Bounds on CH₂⁶⁺ (equilateral triangle, R = 1.5 bohr) carried over from other molecules

Two electrons move in the continuum around fixed nuclei: C, H(1) and H(2) form an equilateral triangle of side R, where R = 1.5. In atomic units Ĥ = h₁ + h₂ + 1/r₁₂, with h = −∇²/2 − 6/r_C − 1/r_H(1) − 1/r_H(2). Energies omit the nuclear repulsion, 1/1.5 + 2·6/1.5 ≈ 8.667. The point group is C2v, with C at (0, 0, 0.32), H(1) at (0, 0.75, −0.97) and H(2) at (0, −0.75, −0.97). How well do certified results for other charges and sizes bound the energy E of its lowest singlet and triplet, with no new integral?

Bounds are rounded outwards (lower ones down, upper ones up), with L/κ and its weighted sum rounded down and the cost of missing charge up. Percentages come from the printed numbers.

Let another molecule have the certified lower bound L, and fit on some of these centres when enlarged κ times. Scaling gives κT − ΣZ/r + 1/r₁₂ ≥ L/κ with its charges Z, where T is the kinetic energy. Averaging over equivalent placings shares those charges out. From a library of solved molecules of comparable charge and size, a linear program picks some, with weights w that use no more repulsion than Ĥ has (Σw ≤ 1), and leave a share t = 1 − Σwκ ≥ 0 of T. If charges totalling z are missing once w is rounded down, they and tT are bounded like a hydrogenic atom, which costs z²/t for singlets and 5z²/(8t) for triplets. Then E is at least Σ wL/κ less that cost. Each row names a molecule, its charges and the centres that it is put on, and κ is the first two centres' distance here over that in the molecule (rounded up if irrational). The linear program is run with molecules of up to two and then three centres, and a run is left out if it closes under a tenth of the remaining gap to the direct upper bound below.

singlets of diatomics | L | κ | Z at C | Z at H(1) | L/κ | w
LiHe³⁺ (3, 2) on C, H(1) | −8.620 | 1.5/3 = 0.5 | 3 | 1 | −17.240 | 0.889
BH⁴⁺ (5, 1) on C, H(1) | −23.032 | 1.5/2 = 0.75 | 5 | 0.5 | −30.710 | 0.055
NLi⁸⁺ (7, 3) on C, H(1) | −49.591 | 1.5/1.25 = 1.2 | 7 | 1.5 | −41.326 | 0.055
weighted sum |  | 0.55175 | 3.327 | 0.999 | −19.2884 | 0.999

With z = 2.673 + 2·0.001 and t = 0.44825, E ≥ −19.2884 − 15.9635 = −35.2519. From above, the library's best singlet trial function for this shape, that of BH₂⁵⁺ (5, 1, 1) on C, H(1), H(2), with κ = 0.75, has T ≤ 22.026, 1/r₁₂ ≤ 2.815 and Σ1/r ≥ 9.373 at C and 1.001 at H(1)/H(2), so E ≤ 22.026/0.75² + (2.815 − 6·9.373 − 2·1.001)/0.75 ≤ −34.742.

triplets of diatomics | L | κ | Z at C | Z at H(1) | L/κ | w
BeHe⁴⁺ (4, 2) on C, H(1) | −12.552 | 1.5/2 = 0.75 | 4 | 1 | −16.736 | 1/27
BH⁴⁺ (5, 1) on C, H(1) | −15.928 | 1.5/2 = 0.75 | 5 | 0.5 | −21.238 | 11/27
CH⁵⁺ (6, 1) on C, H(1) | −23.370 | 1.5/1.25 = 1.2 | 6 | 0.5 | −19.475 | 2/27
NLi⁸⁺ (7, 3) on C, H(1) | −36.547 | 1.5/1.25 = 1.2 | 7 | 1.5 | −30.456 | 13/27
weighted sum |  | 1 | 6 | 1 | −25.3790 | 1

No charge is missing, so E ≥ −25.3790.

triplets of up to three centres | L | κ | Z at C | Z at H(1) | L/κ | w
BeH₂⁴⁺ (4, 1, 1) on C, H(1), H(2) | −11.757 | 1.5/2 = 0.75 | 4 | 1 | −15.676 | 0.49
BH₂⁵⁺ (5, 1, 1) on C, H(1), H(2) | −17.088 | 1.5/2 = 0.75 | 5 | 1 | −22.784 | 0.509
weighted sum |  | 0.74925 | 4.505 | 0.999 | −19.2783 | 0.999

With z = 1.495 + 2·0.001 and t = 0.25075, E ≥ −19.2783 − 5.5858 = −24.8641. From above, the library's best triplet trial function for this shape, that of BH₂⁵⁺ (5, 1, 1) on C, H(1), H(2), with κ = 0.75, has T ≤ 14.360, 1/r₁₂ ≤ 0.826 and Σ1/r ≥ 5.938 at C and 1.288 at H(1)/H(2), so E ≤ 14.360/0.75² + (0.826 − 6·5.938 − 2·1.288)/0.75 ≤ −24.308.

Solving this system directly shows the losses. In brackets is each bound's distance from the direct upper bound, relative to the ionization energy (the ion's ground energy, from a separate trial function, less this level's upper bound: −19.334 + 35.075 = 15.741 for ¹A₁, −19.334 + 24.554 = 5.220 for ³A₁):

spin | direct enclosure | direct, without electron repulsion | carried lower bounds | carried upper bound
singlet | [−35.07569852, −35.07568908] | −38.672 (23%) | −35.2519 (1.1%) | −34.742 (2.1%)
triplet | [−24.554761, −24.554193] | −25.679 (22%) | −25.3790 (16%), −24.8641 (5.9%) | −24.308 (4.7%)

The carried bounds alone put the triplet at least 9.8779 above the singlet.